Boundary terms in a cluster bound for the t–J model on the triangular tube at n = 4/9

Spin-½ electrons move on an infinite one-dimensional lattice with sites A, B and C in each cell, and the operators c are projected so that no site is doubly occupied. Each cell's bonds, with the far end's cell offset in brackets, are of two types:
  α (legs): A–A(1), B–B(1), C–C(1), with t = −1, J = 1
  β (rungs): A–B, A–C, B–C, with t = −0.7, J = 0.49
Each site has four bonds.

  H = Σ_bonds [−t T_ij + J(S_i·S_j − (1/4) n_i n_j)],

with T_ij = Σ_σ (c†_iσ c_jσ + h.c.), n_i = n_i↑ + n_i↓ and S_i the spin at i. There are n = 4/9 electrons per site, or 4/3 per cell, and e is the ground-state energy per site.

Take the cluster A0 B0 A1 B1 C1 A2 B2, with sites numbered 1 to 7 in that order. Sites are named by position, so B1 is site B of cell 1. Which equalities between the means of equivalent operators raise its lower bound on e most, once the weights of H's own terms are optimized?

Bounds are rounded outwards (lower ones down, upper ones up). Gaps and percentages come from the printed numbers.

Averaging a ground state over the lattice's symmetries keeps its energy and gives equivalent terms equal means. All sites are equivalent. So if a cluster operator h has the same total coefficient, for each type of term, as one cell of H − μ Σ n_i, then 3e − (4/3)μ = ⟨h⟩, which is at least the lowest level λ of h over all sectors of particle number and Sᶻ. Each bound has its own best μ, and a cluster's means refer to a mixture of the lowest states of h with the right density. The cluster has the bonds α 13 24 36 47, β 12 34 35 45 67. Equal weights give
  h = 0.75(T_13 + T_24 + T_36 + T_47) + 0.42(T_12 + T_34 + T_35 + T_45 + T_67) + 0.75(S_1·S_3 + S_2·S_4 + S_3·S_6 + S_4·S_7) − 0.1875(n_1 n_3 + n_2 n_4 + n_3 n_6 + n_4 n_7) + 0.294(S_1·S_2 + S_3·S_4 + S_3·S_5 + S_4·S_5 + S_6·S_7) − 0.0735(n_1 n_2 + n_3 n_4 + n_3 n_5 + n_4 n_5 + n_6 n_7) − μ[(3/7)(n_1 + n_2 + n_3 + n_4 + n_5 + n_6 + n_7)],
and e ≥ −1.0699 at μ ≈ −0.82. The largest sector has 210 states. Some of the means that should agree are (uncertified)
  T_12 −0.418, T_34 −0.205, T_35 −0.464;
  S_1·S_2 −0.010, S_3·S_4 0.006, S_3·S_5 −0.003;
  n_1 n_2 0.119, n_3 n_4 0.299, n_3 n_5 0.155;
  n_1 0.406, n_3 0.556, n_5 0.374.
The optimized weights, at μ = −1.05, round to
  h = 3(T_13 + T_24 + T_36 + T_47)/4 + 0.53(T_12 + T_67)/2 + 0.77 T_34 + 0.8(T_35 + T_45)/2 + 3(S_1·S_3 + S_2·S_4 + S_3·S_6 + S_4·S_7)/4 + 0.25(S_1·S_2 + S_6·S_7)/2 + 0.24 S_3·S_4 + 0.98(S_3·S_5 + S_4·S_5)/2 − 0.75(n_1 n_3 + n_2 n_4 + n_3 n_6 + n_4 n_7)/4 − 0.19(n_1 n_2 + n_6 n_7)/2 + 0.08 n_3 n_4 − 0.2575(n_3 n_5 + n_4 n_5)/2 + 1.06(n_1 + n_2 + n_6 + n_7)/4 + 1.74(n_3 + n_4)/2 + 0.35 n_5.
With 0, 1, 2, … electrons the lowest levels are about 0.00, −1.01, −1.64, −1.701, −1.701, −1.36, −0.66, 0.35. The proved minimum gives e ≥ [−1.7010 − 1.05 × 4/3]/3 ≥ −1.0337. A separate certificate, not shown, has less rounded coefficients, and its own minimum over all particle numbers gives −1.0336.

Upper bounds come from trial states. Uncorrelated sites, filled at random, have energy −149/2025. A Fermi sea with one fixed spin direction on each site (a net spin of 0.22 per site) gives e ≤ −0.7110. Matrix-product states of bond dimension 16, 40 and 100 give e ≤ −0.8507, −0.8801 and −0.8896. A gap is the distance from a lower bound to −0.8896, relative to the energy −149/2025 + 0.8896 ≈ 0.8160 gained over the uncorrelated sites.

If operators F and G are equivalent in the lattice, a multiple of F − G may be added to h, and the best one forces ⟨F⟩ = ⟨G⟩. Below, operators are averaged over the permutations generated by (1 2)(3 4)(6 7) and (1 6)(2 7). We write S_ij = ½ c†_i σ c_j + h.c. (σ being the Pauli matrices). For the five types of operator whose means disagree most, among simple ones on up to three orbitals, imposing just the most violated relation gives
  T_15 − T_14, with mean 0.063: e ≥ −1.0268;
  S_5·S_34 − S_3·S_45, with mean 0.043: e ≥ −1.0290;
  S_5·S_16 − S_3·S_27, with mean 0.043: e ≥ −1.0268;
  n_3 T_45 − n_5 T_34, with mean 0.038: e ≥ −1.0300;
  S_3·S_25 − S_5·S_14, with mean 0.037: e ≥ −1.0284.
Each step below makes such trials and keeps the best, reoptimizing all coefficients. An arrow is a translation, and ~ another symmetry.
step | F | G | their sites | ⟨F⟩, ⟨G⟩ before | both after | lower bound | its rise as a share of the starting gap
1 | T_15 | T_14 | A0 C1 ~ A0 B1 | 0.370, 0.307 | 0.318 | −1.0268 | 4.7%
2 | S_3·S_12 | S_1·S_34 | A1 A0 B0 ~ A0 A1 B1 | 0.092, 0.080 | 0.086 | −1.0239 | 2.0%
3 | S_1·S_45 | S_5·S_12 | A0 B1 C1 ~ C1 A0 B0 | −0.020, −0.032 | −0.026 | −1.0232 | 0.5%
4 | n_1 T_46 | n_1 T_56 | A0 B1 A2 ~ A0 C1 A2 | 0.120, 0.107 | 0.115 | −1.0230 | 0.1%
5 | S_3·S_24 | S_5·S_13 | A1 B0 B1 ~ C1 A0 A1 | 0.038, 0.034 | 0.036 | −1.0228 | 0.1%
6 | S_3·S_15 | S_3·S_14 | A1 A0 C1 ~ A1 A0 B1 | −0.072, −0.075 | −0.073 | −1.0227 | 0.1%

At step 2 the largest mismatch, 0.017 between S_5·S_34 and S_3·S_45, would have gained 0.0006, against 0.0029 for the one kept.

Optimizing the weights of H's terms imposes 8 relations and gives −1.0336. Whole families add to that:
family | more relations | lower bound | share of that gap closed
+ S_k·S_ij | 12 | −1.0227 | 7.6%
+ n_k T_ij | 12 | −1.0248 | 6.1%
+ n_k S_i·S_j | 12 | −1.0255 | 5.6%
+ T_ij | 1 | −1.0268 | 4.7%
+ S_i·S_j | 1 | −1.0268 | 4.7%
+ n_i n_j | 1 | −1.0269 | 4.7%
+ n_k n_i n_j | 4 | −1.0280 | 3.9%
+ the families on up to two orbitals together | 3 | −1.0263 | 5.1%
+ the families on up to three orbitals together | 43 | −1.0220 | 8.1%
The single families' largest mismatches at the optimized weights are S_5·S_34 −0.002 against S_3·S_45 −0.045; n_3 T_45 −0.207 against n_5 T_34 −0.245; n_3 S_2·S_5 −0.005 against n_5 S_1·S_4 −0.024; T_15 0.370 against T_14 0.307; S_1·S_5 −0.007 against S_1·S_4 −0.028; n_1 n_4 0.183 against n_1 n_5 0.154; n_1 n_4 n_6 0.058 against n_1 n_5 n_6 0.036.
The last row took 0.7 s from a warm start, and the six chosen relations reach 94% of its gain over their starting point.

The gap 0.1324 of the best bound splits among the terms of H by the difference of their uncertified means:
term | coefficient per site | mean in the bound | in the best trial state | part of the gap
T_ij on α bonds | 1 | −0.60883 | −0.50911 | 0.0997
S_i·S_j on α bonds | 1 | −0.10276 | −0.06811 | 0.0347
n_i n_j on α bonds | −0.25 | 0.13803 | 0.15375 | −0.0039
T_ij on β bonds | 0.7 | −0.35533 | −0.35124 | 0.0029
S_i·S_j on β bonds | 0.49 | −0.01301 | −0.01450 | −0.0007
n_i n_j on β bonds | −0.1225 | 0.16916 | 0.17138 | −0.0003

Result: −1.0220 ≤ e ≤ −0.8896, a gap of 16%. The lower bound comes from adding the families on up to three orbitals together, by a separate certificate that is not shown. The best mean-field energy found, −0.7110, is too high by 0.1786 to 0.3110.